Pair creation of bosons on two triangles that share a side

The a are boson annihilation operators. Enclose the lowest eigenvalue E₀ of
  (a) H = 8a₁†a₁ + 8a₂†a₂ + 6a₃†a₃ + 8a₄†a₄ + (a₁a₂ + a₁a₃ + a₂a₃ + a₂a₄ + a₃a₄ + h.c.)
  (b) H = 6a₁†a₁ + 8a₂†a₂ + 8a₃†a₃ + 6a₄†a₄ + (a₁a₂ + a₁a₃ + a₂a₃ + a₂a₄ + a₃a₄ + h.c.)
  (c) H = 11a₁†a₁ + 8a₂†a₂ + 8a₃†a₃ + 11a₄†a₄ + (2a₁a₂ + 2a₁a₃ + 2a₂a₃ + 2a₂a₄ + 2a₃a₄ + h.c.)
  (d) H = 12a₁†a₁ + 12a₂†a₂ + 12a₃†a₃ + 12a₄†a₄ + (3a₁a₂ + 3a₁a₃ + 4a₂a₃ + 3a₂a₄ + 3a₃a₄ + h.c.)

Bounds are rounded outwards (lower ones down, upper ones up). Percentages come from the rounded numbers as printed.

(a) Write |A|² for A†A, and share each pair term between the squares of its two sites:
  |14a₁ + a₂† + a₃†|² = 2 + 196a₁†a₁ + a₂†a₂ + a₃†a₃ + (14a₁a₂ + 14a₁a₃ + a₃†a₂ + h.c.)
  |a₁† + 14a₂ + a₃† + a₄†|² = 3 + a₁†a₁ + 196a₂†a₂ + a₃†a₃ + a₄†a₄ + (14a₁a₂ + a₃†a₁ + a₄†a₁ + 14a₂a₃ + 14a₂a₄ + a₄†a₃ + h.c.)
  |a₁† + a₂† + 10a₃ + a₄†|² = 3 + a₁†a₁ + a₂†a₂ + 100a₃†a₃ + a₄†a₄ + (a₂†a₁ + 10a₁a₃ + a₄†a₁ + 10a₂a₃ + a₄†a₂ + 10a₃a₄ + h.c.)
  |a₂† + a₃† + 14a₄|² = 2 + a₂†a₂ + a₃†a₃ + 196a₄†a₄ + (a₃†a₂ + 14a₂a₄ + 14a₃a₄ + h.c.)
Subtracting these from H with weights 1/28, 1/28, 1/20, 1/28 leaves R, where
  140R = −56 + 128a₁†a₁ + 123a₂†a₂ + 125a₃†a₃ + 128a₄†a₄ − (7a₂†a₁ + 5a₃†a₁ + 12a₄†a₁ + 10a₃†a₂ + 7a₄†a₂ + 5a₄†a₃ + h.c.).
Its quadratic part is diagonally dominant, hence nonnegative, so E₀ ≥ −2/5 = −0.4.

For an upper bound, take (14 − a₁†a₂† − a₁†a₃† − a₂†a₃† − a₂†a₄† − a₃†a₄†)|0⟩. With amplitudes v₀ and vᵢⱼ, pair couplings g and frequencies ω, the energy is 2v₀Σ gᵢⱼvᵢⱼ + Σ (ωᵢ + ωⱼ)vᵢⱼ² over the squared norm. So ⟨H⟩ = [28·(−5) + 16 + 14 + 14 + 16 + 14]/201 = −22/67 ≤ −0.3283.

Hence −0.4 ≤ E₀ ≤ −0.3283, a gap of 22% of the trial energy's depth below the vacuum (at 0). Numerically (uncertified) E₀ ≈ −0.3476, so the lower bound has 73% of the slack.

(b) Take
  |10a₁ + a₂† + a₃†|² = 2 + 100a₁†a₁ + a₂†a₂ + a₃†a₃ + (10a₁a₂ + 10a₁a₃ + a₃†a₂ + h.c.)
  |a₁† + 14a₂ + a₃† + a₄†|² = 3 + a₁†a₁ + 196a₂†a₂ + a₃†a₃ + a₄†a₄ + (14a₁a₂ + a₃†a₁ + a₄†a₁ + 14a₂a₃ + 14a₂a₄ + a₄†a₃ + h.c.)
  |a₁† + a₂† + 14a₃ + a₄†|² = 3 + a₁†a₁ + a₂†a₂ + 196a₃†a₃ + a₄†a₄ + (a₂†a₁ + 14a₁a₃ + a₄†a₁ + 14a₂a₃ + a₄†a₂ + 14a₃a₄ + h.c.)
  |a₂† + a₃† + 10a₄|² = 2 + a₂†a₂ + a₃†a₃ + 100a₄†a₄ + (a₃†a₂ + 10a₂a₄ + 10a₃a₄ + h.c.)
Subtracting these from H with weights 1/20, 1/28, 1/28, 1/20 leaves R, where
  140R = −58 + 130a₁†a₁ + 121a₂†a₂ + 121a₃†a₃ + 130a₄†a₄ − (5a₂†a₁ + 5a₃†a₁ + 10a₄†a₁ + 14a₃†a₂ + 5a₄†a₂ + 5a₄†a₃ + h.c.).
Its quadratic part is diagonally dominant, hence nonnegative, so E₀ ≥ −29/70 ≥ −0.4143.

For an upper bound, take (14 − a₁†a₂† − a₁†a₃† − a₂†a₃† − a₂†a₄† − a₃†a₄†)|0⟩. So ⟨H⟩ = [28·(−5) + 14 + 14 + 16 + 14 + 14]/201 = −68/201 ≤ −0.3383.

Hence −0.4143 ≤ E₀ ≤ −0.3383, a gap of 22% of the trial energy's depth below the vacuum (at 0). Numerically E₀ ≈ −0.3572, so the lower bound has 75% of the slack.

(c) Take
  |10a₁ + a₂† + a₃†|² = 2 + 100a₁†a₁ + a₂†a₂ + a₃†a₃ + (10a₁a₂ + 10a₁a₃ + a₃†a₂ + h.c.)
  |a₁† + 7a₂ + a₃† + a₄†|² = 3 + a₁†a₁ + 49a₂†a₂ + a₃†a₃ + a₄†a₄ + (7a₁a₂ + a₃†a₁ + a₄†a₁ + 7a₂a₃ + 7a₂a₄ + a₄†a₃ + h.c.)
  |a₁† + a₂† + 7a₃ + a₄†|² = 3 + a₁†a₁ + a₂†a₂ + 49a₃†a₃ + a₄†a₄ + (a₂†a₁ + 7a₁a₃ + a₄†a₁ + 7a₂a₃ + a₄†a₂ + 7a₃a₄ + h.c.)
  |a₂† + a₃† + 10a₄|² = 2 + a₂†a₂ + a₃†a₃ + 100a₄†a₄ + (a₃†a₂ + 10a₂a₄ + 10a₃a₄ + h.c.)
Subtracting these from H with weights 1/10, 1/7, 1/7, 1/10 leaves R, where
  35R = −44 + 25a₁†a₁ + 23a₂†a₂ + 23a₃†a₃ + 25a₄†a₄ − (5a₂†a₁ + 5a₃†a₁ + 10a₄†a₁ + 7a₃†a₂ + 5a₄†a₂ + 5a₄†a₃ + h.c.).
Its quadratic part is diagonally dominant, hence nonnegative, so E₀ ≥ −44/35 ≥ −1.2572.

For an upper bound, take (10 − a₁†a₂† − a₁†a₃† − a₂†a₃† − a₂†a₄† − a₃†a₄†)|0⟩. So ⟨H⟩ = [20·(−10) + 19 + 19 + 16 + 19 + 19]/105 = −36/35 ≤ −1.0285.

Hence −1.2572 ≤ E₀ ≤ −1.0285, a gap of 22% of the trial energy's depth below the vacuum (at 0). Numerically E₀ ≈ −1.1696, so the upper bound has 62% of the slack.

(d) Take
  |20a₁ + 3a₂† + 3a₃†|² = 18 + 400a₁†a₁ + 9a₂†a₂ + 9a₃†a₃ + (60a₁a₂ + 60a₁a₃ + 9a₃†a₂ + h.c.)
  |3a₁† + 20a₂ + 4a₃† + 3a₄†|² = 34 + 9a₁†a₁ + 400a₂†a₂ + 16a₃†a₃ + 9a₄†a₄ + (60a₁a₂ + 12a₃†a₁ + 9a₄†a₁ + 80a₂a₃ + 60a₂a₄ + 12a₄†a₃ + h.c.)
  |3a₁† + 4a₂† + 20a₃ + 3a₄†|² = 34 + 9a₁†a₁ + 16a₂†a₂ + 400a₃†a₃ + 9a₄†a₄ + (12a₂†a₁ + 60a₁a₃ + 9a₄†a₁ + 80a₂a₃ + 12a₄†a₂ + 60a₃a₄ + h.c.)
  |3a₂† + 3a₃† + 20a₄|² = 18 + 9a₂†a₂ + 9a₃†a₃ + 400a₄†a₄ + (9a₃†a₂ + 60a₂a₄ + 60a₃a₄ + h.c.)
Subtracting these from H with weights 1/40, 1/40, 1/40, 1/40 leaves R, where
  20R = −52 + 31a₁†a₁ + 23a₂†a₂ + 23a₃†a₃ + 31a₄†a₄ − (6a₂†a₁ + 6a₃†a₁ + 9a₄†a₁ + 9a₃†a₂ + 6a₄†a₂ + 6a₄†a₃ + h.c.).
Its quadratic part is diagonally dominant, hence nonnegative, so E₀ ≥ −13/5 = −2.6.

For an upper bound, take (8 − a₁†a₂† − a₁†a₃† − a₂†a₃† − a₂†a₄† − a₃†a₄†)|0⟩. So ⟨H⟩ = [16·(−16) + 24 + 24 + 24 + 24 + 24]/69 = −136/69 ≤ −1.9710.

Hence −2.6 ≤ E₀ ≤ −1.9710, a gap of 32% of the trial energy's depth below the vacuum (at 0). Numerically E₀ ≈ −2.4248, so the upper bound has 72% of the slack.